Grand potential of free fermions on the bilayer honeycomb lattice with two types of bond at T = 1

The infinite bilayer honeycomb lattice has sites A, B, C and D in each cell (r₁,r₂). With a bare letter meaning cell 0, the bonds of type 1 are the translates of A–C, A–C(−1,0), A–C(0,−1), B–D, B–D(−1,0) and B–D(0,−1); those of type 2 are the translates of A–B and C–D. Spinless fermions hop with the one-particle matrix h, whose elements are −1 on type 1 and −2 on type 2, at zero chemical potential. With Boltzmann's constant 1, bound W = −T ln 2 − Ω, where Ω is the grand potential per site.

Bounds are rounded outwards (lower ones down, upper ones up), and the gaps between them come from the printed numbers.

Over h's eigenvalues ε, Ω = ⟨ε⟩/2 − T⟨ln 2cosh(ε/2T)⟩. So W is the mean of g(x) = ln cosh((1/2)√x) over the spectrum of x = h². As a sum of T ln(1 + x/ν²) over Matsubara frequencies ν, g has derivatives of alternating sign. The largest absolute row sum of h is 5, so x ≤ 25.

Summing the squares in a row of hᵏ gives the diagonal of h²ᵏ.
h²: 2² + 3×1² = 7; h⁴: 7² + 3×4² + 6×1² = 103; h⁶: 26² + 3×17² + 6×6² + 3×2² + 6×1² = 1777; h⁸: 103² + 3×72² + 6×32² + 3×16² + 6×8² + 6×2² + 6×1² = 33487.

For k = 0, 1, …, the moments mₖ = ⟨xᵏ⟩ begin 1, 7, 103, 1777, 33487, 669337, 13931737, 298412863. The means of (25 − x)xᵏ begin 18, 72, 798, 10938, 167838, 2801688.

A Gauss, Radau or Lobatto rule replaces the spectrum by a few weighted nodes with the same moments up to order K, fixing none, one or both ends of x's range as nodes. The others are the roots of a polynomial that is orthogonal under the weight which vanishes at those ends. The rule integrates a Hermite interpolant of g, whose remainder has one sign, so rules with a node at 0 give lower bounds and the others upper bounds.
K = 1: Lobatto gives (18/25) g(0) + (7/25) g(25), so W ≥ 0.507.
   Gauss gives g(7), so W ≤ 0.699.
K = 2: Radau gives (54/103) g(0) + (49/103) g(103/7), so W ≥ 0.592.
   Radau gives (6/7) g(4) + (1/7) g(25) ≈ 0.372 + 0.259, so W ≤ 0.631.
K = 3: Lobatto gives (306/665) g(0) + 0.466796 g(133/12) + (61/835) g(25) ≈ 0 + 0.46989 + 0.13249, so W ≥ 0.6023.
   Gauss, from the roots of 9x² − 176x + 305, gives 0.6768 g((88 − √4999)/9) + 0.32321 g((88 + √4999)/9) ≈ 0.15102 + 0.45940, so W ≤ 0.6105.
K = 4: Radau, from the roots of 305x² − 8563x + 48572, gives 0.41271 g(0) + 0.39483 g(7.8892) + 0.19246 g(20.186) ≈ 0 + 0.3039 + 0.3011, so W ≥ 0.6050.
   Radau, from the roots of 255x² − 3873x + 4187, gives 0.58906 g(1.1714) + 0.36088 g(14.017) + 0.05006 g(25) ≈ 0.08235 + 0.43385 + 0.09079, so W ≤ 0.6070.
K = 5: Lobatto, from the roots of 4187x² − 93217x + 397080, gives 0.3805 g(0) + 0.3286 g(5.739) + 0.254734 g(16.5242) + 0.036195 g(25) ≈ 0 + 0.19449 + 0.34551 + 0.06564, so W ≥ 0.60564.
   Gauss, from the roots of 3341x³ − 112051x² + 888972x − 618508, gives 0.52939 g(0.76849) + 0.341748 g(11.1345) + 0.1288634 g(21.63521) ≈ 0.049304 + 0.345235 + 0.211599, so W ≤ 0.60614.
K = 6: Radau, from the roots of 618508x³ − 24029603x² + 256827645x − 637802900, gives 0.3386 g(0) + 0.26893 g(3.5612) + 0.290790 g(12.9782) + 0.10167 g(22.311) ≈ 0 + 0.10528 + 0.33005 + 0.17054, so W ≥ 0.60587.
   Radau, from the roots of 629507x³ − 18365212x² + 125772405x − 71428975, gives 0.5030627 g(0.623469) + 0.3084480 g(9.60749) + 0.1633298 g(18.9430) + 0.02515951 g(25) ≈ 0.03823 + 0.27783 + 0.24431 + 0.04563, so W ≤ 0.60600.

Gaps are relative to the last row's midpoint, W ≈ 0.606, and K = 9 is skipped.
K | W ≥ | W ≤ | gap/W
6 | 0.60587 | 0.60600 | 0.021%
7 | 0.605928 | 0.605962 | 0.0056%
8 | 0.6059435 | 0.6059522 | 0.0014%
10 | 0.60594740 | 0.60594807 | 0.00011%
11 | 0.60594759 | 0.60594778 | 3.1×10⁻⁵%
These rules and 20 exact moments took 0.1 s. The high-temperature series begins 7/8 − 103/192 + 1777/2880 − 569279/645120 ≈ 0.07312, with growing terms from the second on. At K = 8, knowing only x ≤ 50 gives W ≤ 0.6059567, and having no ceiling W ≤ 0.6059612, which multiply the gap by 1.5 and 2.0.

The derivatives of ½√x tanh(√x/2T) and of √x alternate too. At K = 11, the first gives the energy −0.9194505 ≤ ⟨H − μN⟩ ≤ −0.9194480 per site, hence for the entropy s = (⟨H − μN⟩ − Ω)/T, 0.3796442 ≤ s ≤ 0.3796470. The second gives −1.083 ≤ Ω ≤ −1.055 at T = 0.